Boundary terms in a cluster bound for the Kondo lattice model on a chain with triangles, four-rings and three sites per cell at n = 1

Spin-½ electrons move on an infinite one-dimensional lattice with sites A, B and C in each cell. Each site i also has a localized spin ½, labelled i′. Each cell's bonds, with the far end's cell offset in brackets, are of five types:
  α: A–B
  β: B–C
  γ: A–B(1)
  δ: B–B(1)
  ζ: C–A(1)
Coordination numbers are 3 for A, 5 for B, and 2 for C.

  H = −Σ_bonds t T_ij + Σ_sites J_K S_i·S_i′,

with T_ij = Σ_σ (c†_iσ c_jσ + h.c.), n_i = n_i↑ + n_i↓ and S_i the spin at i. Here t = 1 and J_K = 2. There is n = 1 electron per site, and e is the ground-state energy per site.

Take the clusters I = C0 A1 B1 B2 and II = B0 C0 A1 B1, with sites numbered 1 to 4 in that order. Sites are named by position, so B1 is site B of cell 1. Which equalities between the means of equivalent operators raise their lower bound on e most, once the weights of H's own terms are optimized?

Bounds are rounded outwards (lower ones down, upper ones up). Gaps and percentages come from the printed numbers.

Averaging a ground state over the lattice's symmetries keeps its energy and gives equivalent terms equal means. So if a cluster operator h has the same total coefficient, for each type of term, as one cell of H − μ Σ n_i, then 3e − 3μ = ⟨h⟩, which is at least the lowest level λ of h over all sectors of particle number and Sᶻ. Each bound has its own best μ, and a cluster's means refer to a mixture of the lowest states of h with the right density. Cluster I has the bonds α 23, γ 24, δ 34, ζ 12. Cluster II has the bonds α 34, β 12, δ 14, ζ 23. Equal weights on all their symmetric copies give
  h on I = −0.5(T_12 + T_23 + T_34) − T_24 + (S_1·S_1′ + S_2·S_2′) + 0.5(S_3·S_3′ + S_4·S_4′) − μ[0.5(n_1 + n_2) + 0.25(n_3 + n_4)],
  h on II = −0.5(T_14 + T_23 + T_34) − T_12 + (S_2·S_2′ + S_3·S_3′) + 0.5(S_1·S_1′ + S_4·S_4′) − μ[0.5(n_2 + n_3) + 0.25(n_1 + n_4)],
and, adding the two λ, e ≥ −2.4988 at μ ≈ 0.01. The largest sector has 346 states. Some of the means that should agree are (uncertified)
  S_2·S_2′ in I −0.256, S_3·S_3′ in II −0.620;
  S_3·S_3′ in I −0.587, S_4·S_4′ in I −0.228, S_1·S_1′ in II −0.228, S_4·S_4′ in II −0.534;
  S_1·S_1′ in I −0.674, S_2·S_2′ in II −0.305;
  T_23 in I 0.454, T_34 in II 0.748;
  T_34 in I 0.731, T_14 in II 0.686;
  T_12 in I 0.588, T_23 in II 0.395;
  n_2 in I 0.974, n_3 in II 1.000;
  n_3 in I 1.091, n_4 in I 0.910, n_1 in II 0.999, n_4 in II 1.000;
  n_1 in I 1.024, n_2 in II 1.001.
The optimized weights, at μ = 0.14, round to
  h on I = −0.75 T_23 − T_24 − 0.5 T_34 − 0.39 T_12 + 1.92 S_2·S_2′ + 0.16 S_3·S_3′ + 0.8 S_4·S_4′ − 0.21 n_2 − 0.26 n_3 − 0.25 n_4.
  h on II = −0.25 T_34 − T_12 − 0.5 T_14 − 0.61 T_23 + 0.08 S_3·S_3′ + 0.59 S_1·S_1′ + 0.45 S_4·S_4′ + 2 S_2·S_2′ + 0.07 n_3 + 0.2 n_1 + 0.17 n_4 − 0.14 n_2.
With 0, 1, 2, … electrons the lowest levels are about 0.00, −2.58, −3.92, −4.136, −4.140, −4.141, −4.01, −3.36, −1.44 on I; 0.00, −2.25, −3.02, −3.248, −3.249, −3.08, −2.57, −1.54, 0.60 on II. The proved minima give e ≥ [−4.1415 − 3.2487 + 0.14 × 3]/3 = −2.3234. A separate certificate, not shown, has less rounded coefficients, and its own minima over all particle numbers give −2.3230.

Upper bounds come from trial states. Uncorrelated sites, filled at random so as to minimize just the on-site terms, have energy −1.5. A Fermi sea among frozen local spins (hardly any net spin) gives e ≤ −1.6204. Matrix-product states of bond dimension 16, 40 and 100 give e ≤ −1.9490, −2.0181 and −2.0329. A gap is the distance from a lower bound to −2.0329, relative to the energy −1.5 + 2.0329 = 0.5329 gained over the uncorrelated sites.

If operators F and G are equivalent in the lattice, a multiple of F − G may be added to h, and the best one forces ⟨F⟩ = ⟨G⟩. We write X_ij = Σ_σ (c†_iσ c_jσ + h.c.) n_i,−σ, Y_ij = Σ_σ (c†_iσ c_jσ + h.c.)(n_i,−σ − n_j,−σ)² and S_ij = ½ c†_i σ c_j + h.c. (σ being the Pauli matrices). For the five types of operator whose means disagree most, among simple ones on up to three orbitals, imposing just the most violated relation gives
  n_3 T_24 in II − n_2 T_13 in I, with mean 0.515: e ≥ −2.3188;
  T_24 in II − T_13 in I, with mean 0.503: e ≥ −2.3189;
  X_24 in II − X_13 in I, with mean 0.468: e ≥ −2.3096;
  S_2′·S_24 in II − S_1′·S_13 in I, with mean 0.423: e ≥ −2.3067;
  Y_24 in II − Y_13 in I, with mean 0.353: e ≥ −2.3200.
Each step below makes such trials and keeps the best, reoptimizing all coefficients. An arrow is a translation, and ~ another symmetry.
step | F | G | their sites | ⟨F⟩, ⟨G⟩ before | both after | lower bound | its rise as a share of the starting gap
1 | S_2′·S_24 in II | S_1′·S_13 in I | C0 B1 → C0 B1 | 0.456, 0.033 | 0.352 | −2.3067 | 5.6%
2 | S_4′·S_24 in II | S_3′·S_13 in I | B1 C0 → B1 C0 | 0.188, −0.154 | 0.139 | −2.2928 | 4.8%
3 | n_3 T_24 in II | n_2 T_13 in I | A1 C0 B1 → A1 C0 B1 | −0.065, −0.336 | −0.171 | −2.2888 | 1.4%
4 | S_3′·S_23 in I | S_4′·S_34 in II | B1 A1 → B1 A1 | 0.129, −0.098 | 0.103 | −2.2851 | 1.3%
5 | S_4′·S_34 in I | S_4′·S_14 in II | B2 B1 → B1 B0 | 0.123, −0.077 | 0.017 | −2.2795 | 1.9%
6 | S_3′·S_34 in I | S_1′·S_14 in II | B1 B2 → B0 B1 | 0.178, −0.013 | 0.076 | −2.2711 | 2.9%
7 | S_2′·S_23 in I | S_3′·S_34 in II | A1 B1 → A1 B1 | 0.153, −0.002 | 0.127 | −2.2684 | 0.9%
8 | n_3 S_2′·S_3′ in I | n_4 S_3′·S_4′ in II | B1 A1 → B1 A1 | −0.074, −0.221 | −0.105 | −2.2660 | 0.8%
9 | S_3′·S_4′ in I | S_1′·S_4′ in II | B1 B2 → B0 B1 | −0.134, −0.257 | −0.186 | −2.2643 | 0.6%

At step 6 the largest mismatch, 0.254 between n_3 S_2′·S_3′ in I and n_4 S_3′·S_4′ in II, would have gained 0.0020, against 0.0084 for the one kept.

Optimizing the weights of H's terms imposes 13 relations and gives −2.3230. Whole families (on any orbitals, primed or not), with d_i = n_i↑ n_i↓, P_ij = c†_i↑ c†_i↓ c_j↓ c_j↑ + h.c. and R_kij = c†_k↑ c†_k↓ (c_i↓ c_j↑ + c_j↓ c_i↑) + h.c., add to that:
family | more relations | lower bound | share of that gap closed
+ S_k·S_ij | 14 | −2.2679 | 19%
+ d_k S_i·S_j | 36 | −2.2897 | 11%
+ n_k S_i·S_j | 36 | −2.2932 | 10%
+ X_ij | 8 | −2.2977 | 8.7%
+ S_i·S_j | 16 | −2.3080 | 5.2%
+ d_k T_ij | 3 | −2.3141 | 3.1%
+ n_k T_ij | 3 | −2.3155 | 2.6%
+ Y_ij | 4 | −2.3171 | 2.0%
+ R_kij | 3 | −2.3173 | 2.0%
+ n_i d_j | 8 | −2.3176 | 1.9%
+ T_ij | 1 | −2.3189 | 1.4%
+ d_i | 5 | −2.3191 | 1.3%
+ d_i d_j | 4 | −2.3197 | 1.1%
+ n_i n_j | 4 | −2.3215 | 0.5%
+ P_ij | 4 | −2.3216 | 0.5%
+ n_k n_i n_j | 1 | −2.3224 | 0.2%
+ the families on up to two orbitals together | 54 | −2.2790 | 15%
The first eight families' largest mismatches at the optimized weights are S_2′·S_24 in II 0.456 against S_1′·S_13 in I 0.033; d_1 S_2′·S_3′ in I 0.011 against d_2 S_3′·S_4′ in II −0.054; n_1 S_2′·S_3′ in I −0.080 against n_2 S_3′·S_4′ in II −0.395; X_24 in II 0.226 against X_13 in I −0.242; S_2′·S_3′ in I −0.111 against S_3′·S_4′ in II −0.374; d_1 T_23 in I 0.183 against d_2 T_34 in II 0.071; n_3 T_24 in II −0.091 against n_2 T_13 in I −0.606; Y_24 in II 0.015 against Y_13 in I −0.338.

Result: −2.2643 ≤ e ≤ −2.0329, a gap of 43%. The lower bound comes from step 9, by a separate certificate that is not shown. The best mean-field energy found, −1.6204, is too high by 0.4125 to 0.6439.